Intermediate Hamiltonians for the cut-off Coulomb potential

In the continuum in three dimensions, H = −½∇² + V(r) in atomic units, with V(r) = −1/(r + 0.5). Bound the lowest level E with ℓ = 2 and with ℓ = 3, by splitting off a solvable Coulomb Hamiltonian H₀ and projecting the rest on N functions. Errors, in brackets, are relative to the binding energy.

Bounds are rounded outwards (lower ones down, upper ones up), and the Sturmians' κ and Z in the safe direction. Errors come from the printed numbers.

Write H = H₀ + W with W > 0. By Cauchy–Schwarz, W ≥ Σ|i⟩(B⁻¹)ᵢⱼ⟨j| for any N functions, where Bᵢⱼ = ⟨i|1/W|j⟩. Bazley takes H₀'s lowest eigenstates, so the levels are bounded below by those of an N×N matrix, but capped at the first level of H₀ that is left out. Ritz's upper bound uses ⟨i|W|j⟩ in place of B⁻¹. Integrals and eigenvalues are enclosed in interval arithmetic, and errors are measured from the middle of a validated node count's interval. The tables give that matrix's lowest eigenvalue, the cap, and the resulting bounds.

For ℓ = 2, −0.049436965 < E < −0.049436964, and the next level is between −0.02862 and −0.02861. The base potential −1/r leaves W = 1/(r(1 + 2r)), with 1/W = r + 2r². H₀'s levels begin −1/18, −1/32 and −0.02, and its first two reduced radial functions are r³e^(−r/3) and (1 − r/12)r³e^(−r/4). In the first, ⟨1/W⟩ = 525/2 = 262.5, whose inverse 0.00380952 replaces ⟨W⟩ ≈ 0.00684962. For N = 2, with normalized functions, B ≈ [[262.5000, −188.9845], [−188.9845, 1029.000]] and B⁻¹ ≈ [[0.00438998, 0.000806257], [0.000806257, 0.00111989]].
N | matrix's lowest | cap | lower | Ritz | lower, next level
1 | −0.05175 | −1/32 | −0.0518 (4.8%) | −0.04870 (1.5%) | −0.0313 (9.4%)
2 | −0.05120 | −0.02 | −0.0512 (3.6%) | −0.04910 (0.68%) | −0.0301 (5.2%)
3 | −0.05099 | −1/72 | −0.0510 (3.2%) | −0.04919 (0.50%) | −0.0299 (4.5%)
4 | −0.05089 | −1/98 | −0.0509 (3.0%) | −0.04922 (0.44%) | −0.0298 (4.1%)
6 | −0.05080 | −1/162 | −0.0508 (2.8%) | −0.04925 (0.38%) | −0.0297 (3.8%)

The deeper base −2.8/r, tuned for N = 6, has the levels −98/225, −0.245 and −0.1568. In its lowest state, ⟨1/W⟩ ≈ 1.958255, whose inverse 0.510659 replaces ⟨W⟩ ≈ 0.607538. For N = 2, with normalized functions, B ≈ [[1.958255, −0.6652972], [−0.6652972, 4.029897]] and B⁻¹ ≈ [[0.541002, 0.0893143], [0.0893143, 0.262890]].
N | matrix's lowest | cap | lower | Ritz | lower, next level
1 | 0.0751 | −0.245 | −0.245 (396%) | 0.172 (448%) | −0.245 (756%)
2 | −0.03780 | −0.1568 | −0.157 (218%) | −0.0316 (36%) | −0.157 (449%)
3 | −0.048872 | −49/450 | −0.1089 (120%) | −0.0484 (2.1%) | −0.1089 (281%)
4 | −0.049436493 | −0.08 | −0.0800 (62%) | −0.049425 (0.024%) | −0.0800 (180%)
6 | −0.04943981 | −98/2025 | −0.0494399 (0.0059%) | −0.0494333 (0.0074%) | −0.0484 (69%)
The cap sets the lower bound on E at N = 1, 2, 3 and 4.

Bound Coulomb states are not complete, but the Sturmians Sₙ, which are r³ e^(−κr) times Laguerre polynomials orthonormal in the weight 1/r, are. With a base −Z/r, they make H₀ + ½κ² diagonal, with entries κ(n + 3) − Z for n = 0, 1, …. Projecting W on Sₙ/r then proves E ≥ −½κ² if that diagonal plus B⁻¹ is positive, and no omitted entry is negative. Any Z ≥ 1 keeps W positive, and Z is taken about as large as the omitted entries allow. The Ritz column uses its own κ, at which −½κ² is its result. For N = 1, κ = 0.314514 and Z = 1.25 give the entries −0.306458 and 0.008056, and B⁻¹ ≈ 0.3064602 lifts the first to 2.2×10⁻⁶. For N = 2, κ = 0.3144493 and Z = 1.57 give the entries −0.6266521, −0.3122028 and 0.0022465. Then B ≈ [[1.59391321, −0.0547012826], [−0.0547012826, 1.60105392]], and the sum [[0.001471126, 0.02146033], [0.02146033, 0.3131190]] has determinant 9.2×10⁻⁸.
N | κ | Z | lower | Sturmian Ritz | time
1 | 0.314514 | 1.25 | −0.049460 (0.047%) | −0.04926 (0.36%) | 60 ms
2 | 0.3144493 | 1.57 | −0.0494392 (0.0045%) | −0.049420 (0.034%) | 0.2 s
3 | 0.3144438 | 1.88 | −0.04943746 (0.0010%) | −0.0494334 (0.0072%) | 0.3 s
From below, two Sturmians beat the best result with six bound states.

For ℓ = 3, −0.0292431053 < E < −0.0292431051, and the next level is between −0.018963 and −0.018962. With the base −1/r, H₀'s levels begin −1/32, −0.02 and −1/72, and its first two reduced radial functions are r⁴e^(−r/4) and (1 − r/20)r⁴e^(−r/5). In the first, ⟨1/W⟩ = 738, whose inverse 0.00135501 replaces ⟨W⟩ ≈ 0.00214352. For N = 2, with normalized functions, B ≈ [[738.000, −477.866], [−477.866, 2281.50]] and B⁻¹ ≈ [[0.00156762, 0.000328342], [0.000328342, 0.000507080]].
N | matrix's lowest | cap | lower | Ritz | lower, next level
1 | −0.029895 | −0.02 | −0.02990 (2.2%) | −0.02910 (0.49%) | −0.0200 (5.5%)
2 | −0.029693 | −1/72 | −0.02970 (1.6%) | −0.029187 (0.19%) | −0.01949 (2.8%)
3 | −0.029617 | −1/98 | −0.02962 (1.3%) | −0.029204 (0.13%) | −0.01937 (2.1%)
4 | −0.029579 | −1/128 | −0.02958 (1.2%) | −0.029211 (0.11%) | −0.01932 (1.9%)
6 | −0.029542 | −0.005 | −0.02955 (1.0%) | −0.029217 (0.089%) | −0.01928 (1.7%)

The deeper base −2.4/r, tuned for N = 6, has the levels −0.18, −0.1152 and −0.08. In its lowest state, ⟨1/W⟩ ≈ 5.13071, whose inverse 0.194905 replaces ⟨W⟩ ≈ 0.221706. For N = 2, with normalized functions, B ≈ [[5.13071, −1.57604], [−1.57604, 9.13877]] and B⁻¹ ≈ [[0.205807, 0.0354928], [0.0354928, 0.115545]].
N | matrix's lowest | cap | lower | Ritz | lower, next level
1 | 0.01490 | −0.1152 | −0.1152 (294%) | 0.0418 (243%) | −0.1152 (508%)
2 | −0.02463 | −0.08 | −0.0800 (174%) | −0.0222 (24%) | −0.0800 (322%)
3 | −0.029011 | −72/1225 | −0.0588 (101%) | −0.02883 (1.4%) | −0.0588 (210%)
4 | −0.02924201 | −0.045 | −0.0450 (54%) | −0.0292395 (0.012%) | −0.0450 (137%)
6 | −0.029243328 | −0.0288 | −0.02924333 (0.00077%) | −0.02924280 (0.0010%) | −0.0288 (52%)
The cap sets the lower bound on E at N = 1, 2, 3 and 4.

With Sturmians, the entries are κ(n + 4) − Z. For N = 1, κ = 0.241859 and Z = 1.2 give the entries −0.232564 and 0.009295, and B⁻¹ ≈ 0.2325669 lifts the first to 2.9×10⁻⁶. For N = 2, κ = 0.2418407 and Z = 1.45 give the entries −0.4826372, −0.2407965 and 0.0010442. Then B ≈ [[2.07085865, −0.0475832677], [−0.0475832677, 2.07452668]], and the sum [[0.00050892, 0.011082], [0.011082, 0.24150]] has determinant 9.3×10⁻⁸.
N | κ | Z | lower | Sturmian Ritz | time
1 | 0.241859 | 1.2 | −0.0292479 (0.016%) | −0.029207 (0.12%) | 70 ms
2 | 0.2418407 | 1.45 | −0.02924347 (0.0012%) | −0.0292401 (0.010%) | 0.2 s
3 | 0.24183949 | 1.69 | −0.029243170 (0.00022%) | −0.02924256 (0.0019%) | 0.3 s
From below, three Sturmians beat the best result with six bound states.